The ground-state spin of Fe₈ as a sulfide-bridged doubly bridged double cubane

All 8 sites are Fe²⁺ (s = 2). H = Σ J Sᵢ·Sⱼ over 14 bonds (model values, cm⁻¹):
J = 100 on 1–2, 1–3, 1–4, 2–3, 2–4, 3–4, 5–6, 5–7, 5–8, 6–7, 6–8, 7–8
J = 50 on 3–6, 4–5
Without diagonalizing, which total spin from 0 to 16 has the least energy E(S)? M is the total Sᶻ.

Bounds are rounded outwards (lower ones down, upper ones up). Differences and the percentage come from the printed bounds.

Lieb–Mattis fails on the loop 1–2–3–1, with its 3 antiferromagnetic bonds. A best collinear state turns 2, 3, 5, 7 down and frustrates 1–4, 2–3, 5–7, 6–8, for an energy −5200 + 2×1600 = −2000 and |M| = 0.

S(A) sums the spins on the sites A, and a ⊗ b → c gives the sizes of two spins and of their sum. In a coupled state Sᵢ acts as gᵢS(A) (projection theorem), with g = 1 at first. Joining A to B adds the energy K times the product S(A)·S(B), where K = Σ J gᵢgⱼ over the bonds between them:
  Align S(3,5) to 4: g = 1/2.
  Align S(4,6) to 4: g = 1/2.
  S₁ with S₂, 2 ⊗ 2 → 0: product (0 − 6 − 6)/2 = −6, K = 100, energy −600.
  S₇ with S₈, 2 ⊗ 2 → 0: product (0 − 6 − 6)/2 = −6, K = 100, energy −600.
  S(3,5) with S(4,6), 4 ⊗ 4 → 0: product (0 − 20 − 20)/2 = −20, K = 2×100×(1/2)×(1/2) + 2×50×(1/2)×(1/2) = 75, energy −1500.
So min E ≤ −2×600 − 1500 = −2700, with S = 0. A matrix-product state certifies E(0) ≤ −2722.1. Any sector with a lower bound above that is out.

Split H − 200M into solvable pieces, whose minima add up to a lower bound. M′ is a piece's own M:
  50 S₃·S₆ is least at 2 ⊗ 2 → 0: 50×(−6) = −300; likewise S₄·S₅
  50 S(1,2,3,4)² − 200M′ is least at spin 1: 50×2 − 200×1 = −100; likewise S(5,6,7,8)²
The pieces' fields total 200 on every site. Subtract the squares' s(s+1) terms, 2400. The sum is −2×300 − 2×100 − 2400 = −3200, so at M = S, E(S) ≥ −3200 + 200S. That reaches −2722.1 at S ≈ 2.39, and excludes S ≥ 3.

A moment bound minimizes ⟨H⟩ requiring only ⟨O†O⟩ ≥ 0 for spin polynomials O of a given degree (at degree 3, scalars and vectors on connected sites), and that S² acts as S(S+1) in the moments used. Optimality adds two facts about a sector's lowest state: ⟨[H, Sᵢ·Sⱼ×Sₖ]⟩ = 0, and ⟨[O, [H, O]]⟩ ≥ 0 for O = Σ c Sᵢ·Sⱼ. Certified bounds on E(S) (costs are for S = 0), with a dash where one wasn't run:
S | multiplets | degree 1 (7 moments, <0.1 s) ≥ | degree 2 (67, 0.1 s) ≥ | + optimality (67, 0.1 s) ≥ | + degree 3 (278, 1 s) ≥ | trial ≤
0 | 1085 | −3000.1 | −2724.1 | −2724.1 | −2722.2 | −2722.1
1 | 3080 | −2950.1 | −2673.0 | −2672.2 | −2665.4 | −2652.6
2 | 4600 | −2850.1 | −2570.0 | – | – | –
The spins not listed are already excluded.

Degree 1 removes none; degree 2 removes S = 1 and 2. E(0) is enclosed to 0.1 cm⁻¹ (0.0037% of 2722.1). So the ground state has S = 0, as the collinear state suggests. The lowest level of another spin lies between −2665.4 + 2722.1 = 56.7 and −2652.6 + 2722.2 = 69.6 cm⁻¹ higher.

Uncertified, symmetrized ⟨Sᵢ·Sⱼ⟩ at S = 0 in the last relaxation (trial state in brackets), for one bond of each symmetry class: −6.00 (−6.00) on 1–2, −0.0003 (0.00) on 1–3, −5.38 (−5.38) on 3–4, −4.46 (−4.46) on 3–6.